Delsarte–Yudin bounds for 27 particles on the sphere S² with the inverse-cube repulsion 1/r³

N = 27 classical particles lie on the unit sphere in ℝ³, and r is the chord between two. The energy E sums 1/r³ over all 351 pairs, and E₀ is its minimum.

Bounds are rounded outwards (lower ones down, upper ones up). Gaps come from the printed bounds, and shares of the gap are rounded so that they add up.

With t = x·y = 1 − r²/2, a pair has f(t) = 1/(2 − 2t)^(3/2). The zonal polynomials of S² are P₁ = t, P₂ = (3t² − 1)/2, P₃ = (5t³ − 3t)/2, P₄ = (35t⁴ − 30t² + 3)/8, P₅ = (63t⁵ − 70t³ + 15t)/8, P₆ = (231t⁶ − 315t⁴ + 105t² − 5)/16, P₇ = (429t⁷ − 693t⁵ + 315t³ − 35t)/16, … By the addition theorem, each structure factor S_k = 1 + (2/27) Σ_pairs P_k(t) is a sum of squares. For h = Σ c_k P_k,
E = 364.5 c₀ − 13.5 h(1) + Σ_pairs (f − h) + 13.5 Σ_(k≥1) c_k S_k,
so E₀ ≥ 364.5 c₀ − 13.5 h(1) if h ≤ f and c₁, c₂, … ≥ 0.

Where should h touch f? The uniform moments are ⟨t^j⟩ = 0, 1/3, 0, 1/5, 0, 1/7, 0, 1/9, 0, … If S₁ to S_m vanished, a particle's 26 partners would have Σ t^j = 27⟨t^j⟩ − 1 = −1, 8, −1, 22/5, −1, 20/7, −1, 2, −1, … up to j = m. Rule m, the Gauss or Radau quadrature for these sums, puts w partners at each root t of a polynomial. As f's derivatives are nonnegative, its Hermite interpolant there is an h ≤ f. Each has c_k ≥ 0, and proves E₀ ≥ 13.5 Σ w f. The last column is the rule's own 1 + Σ w P_(m+1)(t), which no real configuration can make negative. All entries are calculated from the unrounded t and w.
m | polynomial | t (w) | f(t) | lower bound | S_(m+1)
1 | 26t + 1 | −1/26 (26) | 0.3341 | 117 | −12
2 | (t + 1)(25t − 7) | −1 (6.47), 7/25 (19.53) | 0.1250, 0.5787 | 163 | −13
3 | 23t² + 2t − 7 | −0.597 (12.88), 0.510 (13.12) | 0.1752, 1.030 | 212.9 | −8.2
4 | (t + 1)(35t² − 10t − 7) | −1 (2.84), −0.327 (13.14), 0.612 (10.02) | 0.1250, 0.2314, 1.465 | 243.9 | −8.1
5 | 30t³ + 5t² − 16t − 1 | −0.789 (7.02), −0.062 (11.32), 0.684 (7.66) | 0.1477, 0.3232, 1.992 | 269.3 | −5.4
6 | (t + 1)(175t³ − 35t² − 75t + 7) | −1 (1.55), −0.610 (8.17), 0.091 (9.84), 0.719 (6.45) | 0.1250, 0.1731, 0.4081, 2.371 | 282.24 | −4.4
7 | 385t⁴ + 140t³ − 270t² − 60t + 21 | −0.879 (4.09), −0.421 (7.83), 0.200 (8.36), 0.738 (5.73) | 0.1372, 0.2086, 0.4937, 2.631 | 288.74 | −1.4
8 | (t + 1)(147t⁴ + 28t³ − 98t² − 12t + 7) | −1 (0.72), −0.802 (4.48), −0.355 (7.33), 0.226 (7.88), 0.741 (5.59) | 0.1250, 0.1461, 0.2242, 0.5190, 2.681 | 289.73 | 3.5
At m = 9, 42t⁵ + 105t⁴ − 70t² − 10t + 5 has a root outside (−1, 1). Rule 8 has S₁₀ = 7.3, S₁₁ = −3.2, S₁₂ = −0.31, S₁₃ = 0.56, S₁₄ = 0.55.

For an explicit h of degree 7, round the nodes to −0.9, −0.9, −0.4, −0.4, 0.2, 0.2, 0.75, 0.75 (doubled where h is tangent). Calculated unrounded and shown to 4 decimals, f's divided differences are
order 0: 0.135, 0.135, 0.2134, 0.2134, 0.4941, 0.4941, 2.8284, 2.8284
order 1: 0.1066, 0.1569, 0.2287, 0.4678, 0.9264, 4.2442, 16.9706
order 2: 0.1006, 0.1436, 0.3985, 0.7644, 6.0323, 23.1388
order 3: 0.086, 0.2317, 0.6099, 4.5808, 31.1027
order 4: 0.1324, 0.3438, 3.4529, 23.0626
order 5: 0.1921, 1.8844, 17.0518
order 6: 1.0256, 9.1924
order 7: 4.9496
h = 0.135 + 0.1066(t + 0.9) + 0.1006(t + 0.9)² + 0.086(t + 0.9)²(t + 0.4) + 0.1324(t + 0.9)²(t + 0.4)² + 0.1921(t + 0.9)²(t + 0.4)²(t − 0.2) + 1.0256(t + 0.9)²(t + 0.4)²(t − 0.2)² + 4.9496(t + 0.9)²(t + 0.4)²(t − 0.2)²(t − 0.75)
= 0.3385 + 0.5965t + 1.0237t² − 0.1452t³ − 2.8184t⁴ + 1.2605t⁵ + 8.2025t⁶ + 4.9496t⁷
= 1.2879 + 2.6995 P₁ + 2.9779 P₂ + 2.602 P₃ + 1.9124 P₄ + 1.1754 P₅ + 0.5681 P₆ + 0.1846 P₇.
Here f − h = (t + 0.9)²(t + 0.4)²(t − 0.2)²(t − 0.75)² f⁽⁸⁾(ξ)/40320 ≥ 0, h(1) = 13.4078 and E₀ ≥ 288.4.

Rule 8 violates S₁₁ ≥ 0. Linear programs go further, with h ≤ f proved in interval arithmetic.
degree | k > 8 held at S_k ≈ 0 | nearest shells t (w) with w ≥ 0.01, uncertified | lower bound | next S_k ≤ −0.002 (k ≤ 26) | seconds
11 | 11 | −0.332 (6.91), 0.23 (7.76), 0.741 (5.57) | 289.83 | S₁₂ = −3.6 | 0.04
12 | 11, 12 | −0.231 (4.48), 0.242 (7.4), 0.742 (5.54) | 290.00 | S₁₃ = −3.1 | 0.06
13 | 11, 12, 13 | −0.04 (2.96), 0.264 (6.46), 0.743 (5.49) | 290.18 | S₁₄ = −2.1 | 0.06
14 | 11, 12, 13, 14 | 0.072 (3.8), 0.293 (5.01), 0.743 (5.46) | 290.30 | S₁₅ = −1.2 | 0.05
26 | 11, 12, 13, 14, 15, 21, 22, 23 | 0.116 (4.53), 0.313 (4.01), 0.744 (5.44) | 290.35 | – | 0.1

The best of 1000 numerical descents has, numerically, the point group D5h, 4 kinds of site (10 + 10 + 5 + 2) and the Delaunay coordinations 5 (×12), 6 (×15), with t from −1 to 0.765. Its verified energy gives 290.35 ≤ E₀ ≤ 292.03. Relative to the upper bound, the gap is 60% at degree 1, 44% at 2, 27% at 3, 16% at 4, 7.8% at 5, 3.4% at 6, 1.1% at 7, 0.79% at 8, 0.75% at 11, 0.70% at 12, 0.63% at 13, 0.59% at 14 and 0.58% at 26.

Of the remaining gap of 1.68, Σ (f − h) supplies 47.9% (all shares are uncertified, and from unrounded values). Here the trial's pairs are assigned to the relaxed optimum's nearest shell in t, for the first 7 of 9:
r | partners, relaxed | partners, trial | share of gap
0.716 | 5.44 | 5.56 | 45.4%
1.172 | 4.01 | 4.07 | 1.8%
1.330 | 4.53 | 4.44 | 0.5%
1.630 | 4.33 | 3.33 | 0.1%
1.669 | 0.77 | 2.22 | under 0.1%
1.765 | 2.88 | 2.22 | under 0.1%
1.897 | 1.17 | 1.11 | under 0.1%
The S_k supply 52.1%, with 6.2% from those that the next table leaves out. Forbidding P_k at degree 26 adds the last column to the relative gap. A 0 means zero within the solvers' tolerance.
k | c_k | relaxed S_k | trial S_k | share of gap | loss
1 | 2.76 | 0 | 0 | 0% | 80%
2 | 3.05 | 0 | 0.00018 | 0.4% | 55%
5 | 1.28 | 0 | 0.015 | 15.3% | 13%
6 | 0.687 | 0 | 0.00092 | 0.5% | 6.0%
7 | 0.286 | 0 | 0.027 | 6.3% | 2.4%
8 | 0.0729 | 0 | 0.21 | 12.3% | 0.13%
9 | 0 | 4.9 | 5.0 | 0% | 0
10 | 0 | 3.3 | 2.5 | 0% | 0
11 | 0.0192 | 0 | 0.13 | 2.0% | 0.12%
12 | 0.0281 | 0 | 0.40 | 9.1% | 0.11%

No slack term can exceed the gap, so a ground state has every r ≥ 0.5 (by interval bounds on the last f − h; the trial's least is 0.685) and S₁ ≤ 1.68/(13.5c₁) ≤ 0.046, or |Σx| ≤ 1.2.